Order of two Bloch levels at L in a hexagonal lattice with space group P6/mmm

A particle in the infinite continuum has H = −∇² + V, with

V = −0.8 C₁
C₁ = [cos x + cos y + cos(x − y)] cos z

The coordinates are the phases bᵢ·r of the cell's reciprocal basis, so ∇² = ∂x² + ∂x∂y + ∂y² + 0.5∂z², with energies in units of ħ²b₁²/2m. Reciprocal vectors G = (h, j, l) have integer entries, and |G|² = h² + hj + j² + 0.5l².

At Bloch vector k = (1/2, 0, 1/2), sector A is even under (x, y, z) → (−x, −x + y, z) and (x, x − y, z), and odd under (x, y, −z). Sector B is even under (−x, −x + y, z), (x, x − y, z) and (x, y, −z). Bound their lowest levels, E_A and E_B, and Δ = E_B − E_A.

Bounds are rounded outwards (lower ones down, upper ones up). Percentages, and bounds on Δ for this V, come from the printed numbers.

Term by term, V ≥ v = −(0.8×3) = −2.4.

Sector A has symmetrized waves of kinetic energy 0.375, 0.875, 1.375, …, of which ten are needed.

function | kinetic energy t | mean square
f₁ = cos(x/2) sin(z/2) | 0.375 | 1/4
f₂ = cos(x/2 − y) sin(z/2) | 0.875 | 1/4
f₃ = cos(x/2) sin(3z/2) | 1.375 | 1/4
f₄ = cos(3x/2 − y) sin(z/2) + cos(x/2 + y) sin(z/2) | 1.875 | 1/2
f₅ = cos(x/2 − y) sin(3z/2) | 1.875 | 1/4
f₆ = cos(3x/2) sin(z/2) | 2.375 | 1/4
f₇ = cos(3x/2 − y) sin(3z/2) + cos(x/2 + y) sin(3z/2) | 2.875 | 1/2
f₈ = cos(3x/2) sin(3z/2) | 3.375 | 1/4
f₉ = cos(3x/2 − 2y) sin(z/2) + cos(x/2 − 2y) sin(z/2) | 3.375 | 1/2
f₁₀ = cos(3x/2 − 2y) sin(3z/2) + cos(x/2 − 2y) sin(3z/2) | 4.375 | 1/2

C₁f₁ = −(1/4) f₁ − (1/2) f₂ + (1/4) f₃ − (1/4) f₄ + (1/2) f₅ − (1/4) f₆ + (1/4) f₇ + (1/4) f₈
Vf₁ = 0.2 f₁ + 0.4 f₂ − 0.2 f₃ + 0.2 f₄ − 0.4 f₅ + 0.2 f₆ − 0.2 f₇ − 0.2 f₈
C₁f₂ = −(1/2) f₁ + (1/2) f₃ − (1/4) f₄ + (1/4) f₇ − (1/4) f₉ + (1/4) f₁₀
Vf₂ = 0.4 f₁ − 0.4 f₃ + 0.2 f₄ − 0.2 f₇ + 0.2 f₉ − 0.2 f₁₀

So f₁ has energy θ = 0.375 + 0.2 = 0.575, and squared couplings (after normalization) w₂ = 0.4² = 0.16, w₃ = 0.2² = 0.04, w₄ = 0.2²×2 = 0.08, w₅ = 0.4² = 0.16, w₆ = 0.2² = 0.04, w₇ = 0.2²×2 = 0.08 and w₈ = 0.2² = 0.04. Orthogonal to f₁ and f₂, H ≥ t + v ≥ 1.375 − 2.4 = −1.025. So E = −1.14 is a lower bound if the Schur complement of H − E on f₁ and f₂ is nonnegative. Each other function lowers that by at most the product of its couplings over t + v − E, which leaves 1/4 × [[a, b], [b, c]], with
a = 1.715 − 0.04/0.115 − 0.24/0.615 − 0.04/1.115 − 0.08/1.615 − 0.04/2.115 ≥ 0.872
c = 2.015 − 0.16/0.115 − 0.08/0.615 − 0.08/1.615 − 0.08/2.115 − 0.08/3.115 ≥ 0.38
|b| = |0.4 − 0.08/0.115 − 0.08/0.615 − 0.08/1.615| ≤ 0.476
As a > 0 and ac ≥ b², E_A ≥ −1.14. From above, f₁ + u f₂ has energy (0.575 + 0.8 u + 0.875 u²)/(1 + u²), and u = −0.69 gives E_A ≤ 0.30.

Sector B starts at t = 0.375, 0.875, 1.375, …, of which ten are needed.

function | t | mean square
g₁ = cos(x/2) cos(z/2) | 0.375 | 1/4
g₂ = cos(x/2 − y) cos(z/2) | 0.875 | 1/4
g₃ = cos(x/2) cos(3z/2) | 1.375 | 1/4
g₄ = cos(3x/2 − y) cos(z/2) + cos(x/2 + y) cos(z/2) | 1.875 | 1/2
g₅ = cos(x/2 − y) cos(3z/2) | 1.875 | 1/4
g₆ = cos(3x/2) cos(z/2) | 2.375 | 1/4
g₇ = cos(3x/2 − y) cos(3z/2) + cos(x/2 + y) cos(3z/2) | 2.875 | 1/2
g₈ = cos(3x/2) cos(3z/2) | 3.375 | 1/4
g₉ = cos(3x/2 − 2y) cos(z/2) + cos(x/2 − 2y) cos(z/2) | 3.375 | 1/2
g₁₀ = cos(3x/2 − 2y) cos(3z/2) + cos(x/2 − 2y) cos(3z/2) | 4.375 | 1/2

C₁g₁ = (1/4) g₁ + (1/2) g₂ + (1/4) g₃ + (1/4) g₄ + (1/2) g₅ + (1/4) g₆ + (1/4) g₇ + (1/4) g₈
Vg₁ = −0.2 g₁ − 0.4 g₂ − 0.2 g₃ − 0.2 g₄ − 0.4 g₅ − 0.2 g₆ − 0.2 g₇ − 0.2 g₈
C₁g₂ = (1/2) g₁ + (1/2) g₃ + (1/4) g₄ + (1/4) g₇ + (1/4) g₉ + (1/4) g₁₀
Vg₂ = −0.4 g₁ − 0.4 g₃ − 0.2 g₄ − 0.2 g₇ − 0.2 g₉ − 0.2 g₁₀

Here θ = 0.375 − 0.2 = 0.175, and w₂ = 0.4² = 0.16, w₃ = 0.2² = 0.04, w₄ = 0.2²×2 = 0.08, w₅ = 0.4² = 0.16, w₆ = 0.2² = 0.04, w₇ = 0.2²×2 = 0.08 and w₈ = 0.2² = 0.04. Keeping g₁ and g₂, with E = −1.24 below 1.375 − 2.4:
a = 1.415 − 0.04/0.215 − 0.24/0.715 − 0.04/1.215 − 0.08/1.715 − 0.04/2.215 ≥ 0.795
c = 2.115 − 0.16/0.215 − 0.08/0.715 − 0.08/1.715 − 0.08/2.215 − 0.08/3.215 ≥ 1.151
|b| = |−0.4 − 0.08/0.215 − 0.08/0.715 − 0.08/1.715| ≤ 0.931
As a > 0 and ac ≥ b², E_B ≥ −1.24. From above, g₁ + u g₂ has energy (0.175 − 0.8 u + 0.875 u²)/(1 + u²), and u = 0.45 gives E_B ≤ 0.00.

So far −1.54 ≤ Δ ≤ 1.14, which leaves the order open. Now let P project on a sector's n functions of least kinetic energy, listed above or not. Ritz's upper bound ignores the rest. Schur's lower bound keeps the couplings to them, but lowers V to −2.4 among them. Aronszajn's lowers W = V + 2.4 ≥ 0 to WP(PWP)⁻¹PW, and also bounds the second level, which Temple's inequality needs.

sector | n | Ritz (upper) | Schur | Aronszajn | Temple | (upper − best lower)/splitting | time
A | 1 | 0.58 | −1.62 | −1.54 | no bound | 364% | 5 ms
A | 3 | 0.30 | −0.74 | −0.64 | no bound | 162% | 5 ms
A | 7 | 0.213 | 0.100 | 0.114 | −0.162 | 17% | 5 ms
A | 16 | 0.1826 | 0.1807 | 0.1807 | 0.1661 | 0.33% | 6 ms
A | 36 | 0.181401 | 0.181387 | 0.181387 | 0.181139 | 0.0024% | 8 ms
A | 81 | 0.18139010 | 0.18139007 | 0.18139007 | 0.18138945 | 5.2×10⁻⁶% | 15 ms
B | 1 | 0.18 | −1.64 | −1.55 | no bound | 297% | 5 ms
B | 3 | −0.09 | −0.98 | −0.82 | no bound | 125% | 5 ms
B | 7 | −0.33 | −0.48 | −0.45 | −0.56 | 21% | 4 ms
B | 16 | −0.3950 | −0.4031 | −0.4023 | −0.4243 | 1.3% | 5 ms
B | 36 | −0.400529 | −0.400636 | −0.400630 | −0.401331 | 0.017% | 8 ms
B | 81 | −0.40061723 | −0.40061736 | −0.40061736 | −0.40061903 | 2.2×10⁻⁵% | 16 ms

Hence −0.58200746 ≤ Δ ≤ −0.58200730, and B is lower. Among all the levels at this k (uncertified), E_A is band 3 and E_B is band 1.

First-order perturbation theory gives Δ = −0.4. Second order gives 0.575 − 0.16/0.5 − 0.04/1 − 0.24/1.5 − 0.04/2 − 0.08/2.5 − 0.04/3 ≈ −0.0103 for A, which is provably too low, by about 33% of |Δ|. For B it gives 0.175 − 0.16/0.5 − 0.04/1 − 0.24/1.5 − 0.04/2 − 0.08/2.5 − 0.04/3 ≈ −0.4103, which is provably too low, by about 1.7% of |Δ|.

With λV in place of V, second order predicts Δ ≈ −0.4 λ.

λ | predicted | certified Δ
−1 | 0.400 | [0.582, 0.583]
0.25 | −0.100 | [−0.106, −0.105]
0.5 | −0.200 | [−0.236, −0.235]
1 | −0.400 | [−0.583, −0.582]
2 | −0.800 | [−1.45, −1.44]
4 | −1.60 | [−2.67, −2.66]